Electron capture from Li²⁺ (n = 4) into O⁷⁺ (n = 9)

An electron in ℝ³ has H = −½Δ − 8/r_A − 3/r_B in atomic units, with A and B fixed R apart. In ξ = (r_A+r_B)/R and η = (r_B−r_A)/R, the level 11nπ of OLi¹⁰⁺ has axial angular momentum m = 1, no node in ξ and 9 nodes in η, and 12oπ has one more in η (the names are those of the united atom). How close do their energies E come for 30 ≤ R ≤ 50?

Bounds are rounded outwards (lower ones down, upper ones up). Percentages and the tables' bounds on the gap come from the printed numbers.

A's n = 9 parabolic state with n₁ = 0, n₂ = 7 has E ≈ −32/81 − 3/R − 567/(16R²) − 406.3/R³, and B's n = 4 state with n₂ = 2 has E ≈ −9/32 − 8/R − 32/R² − 64/R³. To order 1/R these uncertified curves meet at 5/(295/2592) = 43.9, and with all their terms at 41.5. Their combinations have 7 + 2 = 9 or 10 nodes in η.

With E = −2p²/R², 2r_Ar_B(H−E) is the sum of X = −∂(ξ²−1)∂ + 1/(ξ²−1) + p²(ξ²−1) − 11Rξ on ξ > 1 and Y = −∂(1−η²)∂ + 1/(1−η²) + p²(1−η²) − 5Rη on |η| < 1. Both levels use X's lowest eigenvalue α, with Y's tenth or eleventh β. Those never coincide, so 11nπ and 12oπ can't cross. As α + β grows with p and vanishes at a level, the level is above a trial energy exactly when α + β > 0 there. On Laguerre and Legendre series, X and Y are diagonal plus a sum of squares. Dropping the squares beyond a cut gives exact floors under α and β, and zeroing the coefficients beyond it gives ceilings.
At R = 40.75 and p = 20.37, 11nπ has α ≤ −389.5 and β ≤ 389.4, so α + β ≤ −0.1, and 12oπ has α ≥ −389.55 and β ≥ 389.62, so α + β ≥ 0.07. In Y, 414.9(1−η²) − 203.8η crests at η = −0.25 with the value 439.9, 50.5 above 11nπ's β ≈ 389.4, so the electron has to tunnel from B to A.

At 40.75, cuts at N Laguerre and L Legendre terms give:
N | L | 11nπ | 12oπ | apart by at least | time
2 | 18 | [−0.990, −0.499] | [−0.932, −0.446] | overlap | 10 ms
2 | 20 | [−0.749, −0.499] | [−0.710, −0.465] | overlap | 10 ms
2 | 23 | [−0.532, −0.499] | [−0.529, −0.490] | overlap | 10 ms
3 | 26 | [−0.5037, −0.4998] | [−0.5001, −0.4989] | overlap | 10 ms
3 | 29 | [−0.50030, −0.50007] | [−0.49982, −0.49959] | 0.00025 | 20 ms
4 | 32 | [−0.500093, −0.500090] | [−0.499609, −0.499606] | 0.000481 | 20 ms

From 30 to 50 the two trade places. The last column has each one's probability (uncertified) of being on B's side of the crest in Y's potential.
R | 11nπ | 12oπ | gap ≤ | on B
30 | [−0.597, −0.596] | [−0.562, −0.561] | 0.036 | 0.85, 0.23
40.3 | [−0.5027, −0.5026] | [−0.5016, −0.5015] | 0.0012 | 0.92, 0.08
40.6 | [−0.50089, −0.50088] | [−0.50031, −0.50030] | 0.00059 | 0.73, 0.27
40.75 | [−0.5000908, −0.5000907] | [−0.4996064, −0.4996063] | 0.000485 | 0.43, 0.57
40.9 | [−0.49942, −0.49941] | [−0.49881, −0.49880] | 0.00062 | 0.16, 0.84
41.2 | [−0.4983, −0.4982] | [−0.4971, −0.4970] | 0.0013 | 0.03, 0.97
50 | [−0.474, −0.473] | [−0.456, −0.455] | 0.019 | <0.01, >0.99

A table says nothing between its rows, but the product RE falls as R grows, by the virial theorem. So on a stretch [x, y] the gap is at least (y × 12oπ's floor at y − x × 11nπ's ceiling at x)/y. For instance,
on [48.1, 50], (48.1×0.478 − 50×0.456)/50 ≥ 0.00383;
on [46.6, 48.1], (46.6×0.481 − 48.1×0.463)/48.1 ≥ 0.00300;
on [45.4, 46.6], (45.4×0.484 − 46.6×0.47)/46.6 ≥ 0.00153;
on [40.762, 40.782], (40.762×0.50003 − 40.782×0.49945)/40.782 ≥ 0.000334;
on [40.742, 40.762], (40.742×0.50013 − 40.762×0.49955)/40.762 ≥ 0.000334;
on [40.722, 40.742], (40.722×0.50023 − 40.742×0.49965)/40.742 ≥ 0.000334;
on [32.6, 34.5], (32.6×0.565 − 34.5×0.531)/34.5 ≥ 0.00288;
on [30, 32.6], (30×0.596 − 32.6×0.544)/32.6 ≥ 0.00446.
51 stretches prove a gap of at least 0.000300, 93 stretches (2.3 s) prove 0.000450, and 160 stretches (3.9 s) prove 0.000475. So the least gap is in [0.000475, 0.000485], which fixes it to 2.1%; its top end is 0.17% of Li²⁺'s n = 4 binding energy.

The slopes of the two series differ by 5/R² − 6.88/R³ − 1027/R⁴ = 0.00253 at R = 40.8. With that, Landau–Zener theory (no bound) gives even odds of capture in one passage at the radial speed π(0.000485)²/(2 ln 2 × 0.00253) = 0.00021.